From DQ towards DQG, one inequality at a time: MgH₂⁻ with H1–Mg–H2 at 165°, (5e, 6o)

The model geometry is C2v, with these bond lengths in Å: each Mg–H 1.81. Angle: H1–Mg–H2 119°. From there the angle H1–Mg–H2 is set to 165°. H is the Coulomb Hamiltonian of 5 electrons in the 6 natural orbitals of a ²A₁ CASSCF/cc-pVDZ solution, with 5 inner orbitals (3 a₁, 1 b₁, 1 b₂) kept full. This finite model is defined by its integrals in double precision, and its lower bounds say nothing about the continuum.

Orbitals (C2v labels; main atomic weights):
1 (a₁): σ(Mg–H); H 1s 58%, Mg 3s 41%
2 (b₂): σ(Mg–H); H 1s 87%, Mg 3p 13%
3 (a₁): on Mg; Mg 3p 71%, Mg 3s 15%
4 (a₁): σ*(Mg–H); Mg 3s 41%, H 1s 36%
5 (b₂): σ*(Mg–H); Mg 3p 82%, H 1s 13%
6 (b₁): Mg 3pπ

The determinant Φ with occupations |221000⟩ and unpaired spins up lies at −200.6931 hartree. E is H's lowest doublet eigenvalue, in millihartree (mEh) from there, and −E will be called the correlation energy. Starting from the DQ lower bound, how much does each short violated inequality of type G buy?

Energy bounds are rounded outwards (lower ones down, upper ones up). The gaps and percentages that follow come from the printed numbers.

⟨H⟩ is linear in the one- and two-electron density matrices (the moments), so its minimum under conditions that every state obeys is a lower bound, here certified in interval arithmetic. The minimizing moments are called the optimum. With annihilators a, occupations n = a†a and their total N, ⟨B†B⟩ ≥ 0 for any linear combination B of monomials aa (D), a†a† (Q) or a†a (G). With S_z = S = 1/2, the sum rules are ⟨X(N↑ − 3)⟩ = ⟨X(N↓ − 2)⟩ = ⟨XS₊⟩ = 0 for X = 1 or a†a.

Full CI (59 ²A₁ functions) gives a state Ψ with the leading weights |221000⟩ 0.961, |111110⟩ 0.014, |201200⟩ 0.0089, |021200⟩ 0.0051, |201020⟩ 0.0025, |120002⟩ 0.0019 and occupations 1.966, 1.959, 0.997, 0.047, 0.024, 0.007. Ψ proves E ≤ −35.134 and is numerically exact, so a lower bound's gap to that is its own slack. DQ gives E ≥ −49.83, a gap of 42% of the correlation energy, and DQG gives E ≥ −36.403 (3.6%, in 0.3 s). Each step below finds a few monomials that expose a violation in the last optimum, imposes the condition on all their combinations (a small block of its matrix), and minimizes again. Progress is given as a share of the way from DQ to DQG. Moments are uncertified, and those of the DQ optimum include the occupations 1.951, 1.943, 0.975, 0.056, 0.027, 0.048.

Step 1. The optimum violates G on orbital 6 [Mg 3pπ]. For B = a†₆↑a₆↓, B†B = (1−n₆↑)n₆↓ = n₆↓ − n₆↑n₆↓ has the rounded mean 0.000 in Ψ, but −0.018 in that optimum. Then E ≥ −48.14, up by 1.69, and 13% of the way.

Step 2. The optimum violates G on orbitals 3 [on Mg] and 6 [Mg 3pπ]. For B = a†₆↑a₃↓, B†B = n₃↓(1−n₆↑) = n₃↓ − n₃↓n₆↑ has the mean 0.002 in Ψ, but −0.007 in that optimum. Then E ≥ −48.03, up by 0.11, and 13% of the way.

Step 3. The optimum violates G on orbitals 4, 5 [σ*(Mg–H)]. Take B₁ = a†₅↓a₄↑ and B₂ = a†₄↓a₅↑.
rounded mean of | Ψ | after step 2
B₁†B₁ = n₄↑(1−n₅↓) = n₄↑ − n₄↑n₅↓ | 0.017 | 0.014
B₂†B₂ = (1−n₄↓)n₅↑ = n₅↑ − n₄↓n₅↑ | 0.005 | −0.003
B₁†B₂ = a†₄↑a₅↓a†₄↓a₅↑ = −a†₄↑a†₄↓a₅↓a₅↑ | −0.008 | −0.013
The last column's −0.003 for B₂ is already impossible, and the cross term makes it worse. For B = B₁ + B₂, ⟨B†B⟩ = 0.014 − 0.003 − 2×0.013 = −0.015, against 0.006 in Ψ. Then E ≥ −47.12, up by 0.91, and 20% of the way.

Step 4. The optimum violates G on orbital 2 [σ(Mg–H)]. For B = a†₂↑a₂↓, B†B = (1−n₂↑)n₂↓ = n₂↓ − n₂↑n₂↓ has the mean 0.007 in Ψ, but −0.010 in that optimum. Then E ≥ −46.80, up by 0.32, and 23% of the way.

Step 5. The optimum violates G on orbitals 1 [σ(Mg–H)], 3 [on Mg] and 6 [Mg 3pπ]. Take B₁ = a†₆↑a₁↓ and B₂ = a†₃↑a₆↓.
rounded mean of | Ψ | after step 4
B₁†B₁ = n₁↓(1−n₆↑) = n₁↓ − n₁↓n₆↑ | 0.981 | 0.970
B₂†B₂ = (1−n₃↑)n₆↓ = n₆↓ − n₃↑n₆↓ | 0.002 | −0.002
B₁†B₂ = a†₁↓a₆↑a†₃↑a₆↓ = a†₁↓a†₃↑a₆↓a₆↑ | −0.044 | −0.106
The last column's −0.002 for B₂ is already impossible, and the cross term makes it worse. For B = B₁ + 6B₂, ⟨B†B⟩ = 0.970 − 36×0.002 − 12×0.106 = −0.374, against 0.525 in Ψ. Then E ≥ −46.58, up by 0.22, and 24% of the way.

Step 6. The optimum violates G on orbitals 4, 5 [σ*(Mg–H)]. Take B₁ = a†₄↓a₅↓ and B₂ = a†₄↑a₅↑.
rounded mean of | Ψ | after step 5
B₁†B₁ = (1−n₄↓)n₅↓ = n₅↓ − n₄↓n₅↓ | 0.011 | 0.002
B₂†B₂ = (1−n₄↑)n₅↑ = n₅↑ − n₄↑n₅↑ | 0.012 | −0.001
B₁†B₂ = a†₅↓a₄↓a†₄↑a₅↑ = −a†₄↑a†₅↓a₅↑a₄↓ | 0.007 | 0.010
The last column's −0.001 for B₂ is already impossible, and the cross term makes it worse. For B = B₁ − B₂, ⟨B†B⟩ = 0.002 − 0.001 − 2×0.010 = −0.019, against 0.009 in Ψ. Then E ≥ −46.13, up by 0.45, and 28% of the way.

Step 7. The optimum violates G on orbitals 4, 5 [σ*(Mg–H)]. Take B₁ = a†₅↑a₅↓ and B₂ = a†₄↑a₄↓.
rounded mean of | Ψ | after step 6
B₁†B₁ = (1−n₅↑)n₅↓ = n₅↓ − n₅↑n₅↓ | 0.007 | 0.002
B₂†B₂ = (1−n₄↑)n₄↓ = n₄↓ − n₄↑n₄↓ | 0.008 | −0.002
B₁†B₂ = a†₅↓a₅↑a†₄↑a₄↓ = a†₄↑a†₅↓a₅↑a₄↓ | −0.007 | −0.008
The last column's −0.002 for B₂ is already impossible, and the cross term makes it worse. For B = B₁ + B₂, ⟨B†B⟩ = 0.002 − 0.002 − 2×0.008 = −0.016, against 0.001 in Ψ. Then E ≥ −45.26, up by 0.87, and 34% of the way.

Step 8. The optimum violates G on orbitals 4, 5 [σ*(Mg–H)]. For B = a†₄↑a₅↓, B†B = (1−n₄↑)n₅↓ = n₅↓ − n₄↑n₅↓ has the mean 0.004 in Ψ, but −0.007 in that optimum. Then E ≥ −44.95, up by 0.31, and 36% of the way.

Step 9. The optimum violates G on orbitals 1, 2 [σ(Mg–H)], 3 [on Mg] and 5 [σ*(Mg–H)]. Take B₁ = a†₃↑a₅↑ and B₂ = a†₁↓a₂↓.
rounded mean of | Ψ | after step 8
B₁†B₁ = (1−n₃↑)n₅↑ = n₅↑ − n₃↑n₅↑ | 0.001 | 0.012
B₂†B₂ = (1−n₁↓)n₂↓ = n₂↓ − n₁↓n₂↓ | 0.019 | 0.004
B₁†B₂ = a†₅↑a₃↑a†₁↓a₂↓ = a†₁↓a†₅↑a₃↑a₂↓ | 0.000 | −0.016
In the last column the cross term's size exceeds the Cauchy–Schwarz limit √(0.012×0.004) = 0.007. For B = B₁ + B₂, ⟨B†B⟩ = 0.012 + 0.004 − 2×0.016 = −0.016, against 0.020 in Ψ. Then E ≥ −44.86, up by 0.09, and 37% of the way.

Step 10. The optimum violates G on orbitals 1 [σ(Mg–H)] and 3 [on Mg]. Take B₁ = a†₃↑a₁↓ and B₂ = a†₁↑a₁↓.
rounded mean of | Ψ | after step 9
B₁†B₁ = n₁↓(1−n₃↑) = n₁↓ − n₁↓n₃↑ | 0.001 | 0.011
B₂†B₂ = (1−n₁↑)n₁↓ = n₁↓ − n₁↑n₁↓ | 0.007 | −0.003
B₁†B₂ = −n₁↓a†₁↑a₃↑ | 0.002 | 0.011
The last column's −0.003 for B₂ is already impossible, and the cross term makes it worse. For B = B₁ − B₂, ⟨B†B⟩ = 0.011 − 0.003 − 2×0.011 = −0.014, against 0.004 in Ψ. Then E ≥ −44.55, up by 0.31, and 39% of the way.

Some later steps, taken in the same way:
step | type | the block's lowest eigenvalue | E ≥ | of the way | gap over −E
15 | G | −0.0064 | −43.83 | 45% | 25%
20 | G | −0.0066 | −42.81 | 52% | 22%
30 | G | −0.0042 | −42.38 | 55% | 21%
40 | G | −0.0031 | −41.79 | 60% | 19%

At step 10, withdrawing the block of step 1, 2, 3, 4, 5, 6, 7, 8, 9 or 10 would cost 1.82, 0.02, 1.36, 0.24, 0.15, 0.14, 0.90, 0.34, 0.08 or 0.31 mEh. After step 40, the whole matrix still has an eigenvalue of −0.031 in G.